Ground state of a quantum tree with two Dirichlet ends

The wires are AB, BE, EF of length 1; BD, AO of length 2; AC, EO of length 3. On each, the Hamiltonian is −d²/dx². At an end marked O, ψ = 0. At the vertices A to F, ψ is continuous and its outgoing slopes add up to zero. Bound the lowest level λ₁.

Bounds are rounded outwards (lower ones down, upper ones up), and the tabulated energies are rounded up. Gaps come from the printed bounds.

The total length is 13, and cutting AC, BD or EF would isolate a part from O, so rearrangement onto an interval with one free end gives λ₁ ≥ π²/676 ≥ 0.0146.

The torsion function w solves −w″ = 1. Its vertex values, named after the vertices, obey Σ(own − neighbour's)/ℓ = Σℓ/2, summed over a vertex's wires, of lengths ℓ:

11A − 6B − 2C = 18
−2A + 5B − D − 2E = 4
−2A + 2C = 9
−B + D = 2
−6B + 14E − 6F = 15
−2E + 2F = 1

So (A, B, C, D, E, F) = (174, 198, 237, 226, 180, 187)/14.

wire | ℓ | w, with x from the first end | maximum | ∫w | ∫w²
AB | 1 | 87/7 + 31x/14 − x²/2 | 99/7 at B | 13.37 | 178.98
AC | 3 | 87/7 + 3x − x²/2 | 237/14 at C | 324/7 | 719.52
BD | 2 | 99/7 + 2x − x²/2 | 113/7 at D | 650/21 | 479.74
BE | 1 | 99/7 − 11x/14 − x²/2 | 99/7 at B | 163/12 | 184.65
EF | 1 | 90/7 + x − x²/2 | 187/14 at F | 277/21 | 174.01
AO | 2 | 87/7 − 73x/14 − x²/2 | 87/7 at A | 275/21 | 111.53
EO | 3 | 90/7 − 39x/14 − x²/2 | 90/7 at E | 603/28 | 196.26

For a positive function, the least value of −w″/w is a lower bound (Barta), so λ₁ ≥ 1/max w ≥ 0.05907. As a trial state, w gives λ₁ ≤ ∫w/∫w² ≈ 152.01/2044.7, at most 0.07435.

A bound on λ₂ comes from the trace of the Green function. Between vertices it is the inverse R of the conductance matrix, and 7R has the lower triangle

A: 10
B: 8 12
C: 10 8 31
D: 8 12 8 26
E: 6 9 6 9 12
F: 6 9 6 9 12 19

Setting ψ = 0 at all vertices lowers no level, and reduces Σ1/λₙ by T = Σℓ(Rᵤᵤ + Rᵤᵥ + Rᵥᵥ)/3 = (30 + 153 + 100 + 33 + 43 + 20 + 36)/21 = 415/21. It leaves the lowest levels π²/9 and π²/9. So 1/λ₁ ≤ T + 9/π², or λ₁ ≥ 0.04837, and 1/λ₂ ≤ T + 18/π² − 1/0.07435, or λ₂ ≥ 0.122.

With more digits, the energy of w is 152.012/2044.68 ≈ 0.074345, and its variance is 13/2044.68 − 0.074345² ≈ 0.0008308. Temple's bound is 0.074345 − 0.0008308/(0.122 − 0.074345), so λ₁ ≥ 0.05691, no better than Barta's 0.05907. Each further step solves −v″ = w and replaces w by v. The table gives its energy and variance, and Temple's bound both with λ₂ ≥ 0.122 and with λ₂ ≥ 0.235, which an exact count of levels proves.

step | upper | variance | lower, with 0.122 | with 0.235 | smaller gap/upper | time so far
1 | 0.07435 | 0.000831 | 0.05691 | 0.06917 | 7.0% | <1 ms
2 | 0.0736365 | 6.6×10⁻⁶ | 0.073500 | 0.073595 | 0.056% | 1 ms
3 | 0.07361086 | 4.0×10⁻⁷ | 0.0736025 | 0.0736083 | 0.0035% | 2 ms
4 | 0.073608761 | 3.6×10⁻⁸ | 0.07360801 | 0.07360853 | 0.00031% | 3 ms